Ground state of 3 logarithmic charges on the interval (−1, 2) beside 3 fixed charges

3 classical unit charges move on the interval (−1, 2), with the pair energy −ln|x − x′|. Each also has the energy U(x) = −ln|x + 1| − ln|x| − (3/2) ln|x − 2|, from a charge 1 fixed at −1, a charge 1 fixed at 0 and a charge 3/2 fixed at 2. Find the lowest energy E₀, and how many charges lie on each side of 0.

Bounds, including the cost of any other n, are rounded outwards (lower ones down, upper ones up). Gaps come from the printed bounds.

With the order fixed, and the number n of charges left of 0, every term is convex, so the energy lies above its tangent plane and a stationary point is that sector's minimum. Following Stieltjes, let y = Π(x − x_i). The force on x_i from the other mobile charges is y″/(2y′), and must equal U′ = −1/(x + 1) − 1/x − (3/2)/(x − 2). So (x³ − x² − 2x)y″ + (7x² − 3x − 4)y′ vanishes at all 3 zeros of y, and is a multiple of y. The leading power fixes the factor as 27x + λ, with λ still free.

Moving 27xy to the left leaves a tridiagonal eigenvalue problem for λ:
1 ↦ −27x
x ↦ −20x² − 3x − 4
x² ↦ −11x³ − 8x² − 12x
x³ ↦ −15x³ − 24x²
The leading minors of λ minus this matrix, by the three-term recursion, are
λ
λ² + 3λ − 108
λ³ + 11λ² − 324λ − 864
λ⁴ + 26λ³ − 423λ² − 6516λ + 15552

The last has 4 real roots. Each gives a y with a different n, as isolating its zeros in interval arithmetic shows, so every sector is covered. Σx and E use the unrounded zeros.
λ | Σx | zeros | n | E, at least
−32.391 | −1.581 | −0.846, −0.537, −0.198 | 3 | 3.8133
−13.024 | 0.18 | −0.786, −0.366, 1.331 | 2 | −0.5260
2.133 | 1.558 | −0.685, 0.758, 1.485 | 1 | −1.693120
17.282 | 2.935 | 0.375, 0.984, 1.576 | 0 | −0.0358
Each sector attains its E, so −1.693120 ≤ E₀ ≤ −1.693119, with n = 1. Any other n costs at least 1.1 more. For n = 1, y ≈ x³ − 1.558x² − 0.4108x + 0.7704.

Cluster bounds, for comparison. Averaging over all subsets of m charges, E is 6/(m(m − 1)) times the mean energy of a subset in the weaker field tU, with t = (m − 1)/2. The same equation gives a subset's minimum. The last column is the gap per pair, relative to the unit coupling.
m | t | best positions | minimum | factor | lower bound | gap
2 | 1/2 | −0.673, 1.317 | −0.94050 | 3 | −2.822 | 38%